An electron in a layer with a magnetic field: Temple and Lehmann bounds

In effective atomic units, H = −½ d²/dz² + 0.005z² acts in the 1D continuum region 0 < z < 6, with ψ = 0 on both walls. A magnetic field B = 0.1 lies in the plane of the walls, and the momentum along them centres its parabola at z = 0. Enclose E, the lowest level.

Bounds, including intermediate ones, are rounded outwards (lower ones down, upper ones up). Gaps and percentages come from the printed numbers.

If E < ρ ≤ E₂, the second level, then (H − E)(H − ρ) ≥ 0. That gives Temple's E ≥ ⟨H⟩ − variance/(ρ − ⟨H⟩) whenever ⟨H⟩ < ρ. Since 0.005z² ≥ 0, and the second level without it is at least 0.5483, E₂ ≥ 0.5483. Rounding down, take ρ = 0.54.

Put z = 6x and write ψ = f(x). On 0 < x < 1,
  Hf = [−25f″ + 324x² f]/1800.
The measure is dx, and f needs f(0) = 0 and f(1) = 0. The first three basis functions are
  f₁ = x − x²,  Hf₁ = 1/36 + (9/50)x³ − (9/50)x⁴
  f₂ = x² − x³,  Hf₂ = −1/36 + (1/12)x + (9/50)x⁴ − (9/50)x⁵
  f₃ = x³ − x⁴,  Hf₃ = −(1/12)x + (1/6)x² + (9/50)x⁵ − (9/50)x⁶
i, j | ⟨fᵢ, fⱼ⟩ | ⟨fᵢ, Hfⱼ⟩ | ⟨Hfᵢ, Hfⱼ⟩
1, 1 | 1/30 | 1199/189000 | 7939/5670000
1, 2 | 1/60 | 16/4725 | 7229/8100000
2, 2 | 1/105 | 97/37800 | 379837/311850000
1, 3 | 1/105 | 53/25200 | 69907/89100000
2, 3 | 1/168 | 17/9000 | 1432111/1247400000
3, 3 | 1/252 | 359/231000 | 681787/540540000

Alone, f₁ has ⟨H⟩ = 1199/6300 ≈ 0.19032 and variance 0.005785. Subtracting 0.005785/0.3497 ≈ 0.01654 gives E ≥ 0.1737.
The 2×2 secular equation 94500ε² − 78780ε + 11461 = 0 has roots 0.18778 and 0.64588 (rounded up), so E ≤ 0.18778. Lehmann's vector, which maximizes the Temple bound, is near
  f = 4f₁ − f₂ = 4x − 5x² + x³,
  Hf = 5/36 − (1/12)x + (18/25)x³ − (9/10)x⁴ + (9/50)x⁵,
with ⟨H⟩ = 14549/77400 ≈ 0.1880 and variance 0.004911. Subtracting 0.004911/0.352 ≈ 0.0140 gives E ≥ 0.1740.
The 3×3 secular equation ε³ − 2.313434ε² + 1.350276ε − 0.1773394 ≈ 0 has roots 0.18565, 0.64365 and 1.4842 (rounded up), so E ≤ 0.18565. Lehmann's vector is near
  f = 7f₁ + 7f₂ − 8f₃ = 7x − 15x³ + 8x⁴,
  Hf = (5/4)x − (4/3)x² + (63/50)x³ − (27/10)x⁵ + (36/25)x⁶,
with ⟨H⟩ = 72903/390500 ≈ 0.186691 and variance 6.473e-4. Subtracting 6.473e-4/0.3533 ≈ 0.001832 gives E ≥ 0.18485.

More polynomials close the gap, which is given relative to Δ = E₂ − E ≈ 0.421:
functions | Ritz upper | Temple with Ritz's vector | Lehmann lower | gap/Δ | seconds
1 | 0.191 | 0.173 | 0.173 | 0.043 | 0.001
2 | 0.188 | 0.173 | 0.174 | 0.033 | 0.002
3 | 0.18565 | 0.18313 | 0.18491 | 0.0018 | 0.005
4 | 0.185451 | 0.185238 | 0.185352 | 2.4e-4 | 0.005
6 | 0.18544199 | 0.18544170 | 0.18544187 | 2.9e-7 | 0.008
8 | 0.185441978572 | 0.185441978368 | 0.185441978503 | 1.6e-10 | 0.01

The lower bound that each floor gives, with three functions (the last is min Hψ/ψ for a polynomial with one node):
floor | ρ | Lehmann
potential's minimum | 0.5483 | 0.184967
local energy | 0.606 | 0.185289
At ρ = 0.54, raising the lower bound from 0.18491 to 0.185441978503 closes 72% of the 3-function gap.

The lowest level of H + gz is concave in g, with slope ⟨z⟩. Local-energy bounds put it above 0.1882748 at g = 0.001, above 0.1826036 at g = −0.001 and below 0.1854420 at g = 0. The two chords give 2.8328 ≤ ⟨z⟩ ≤ 2.8384.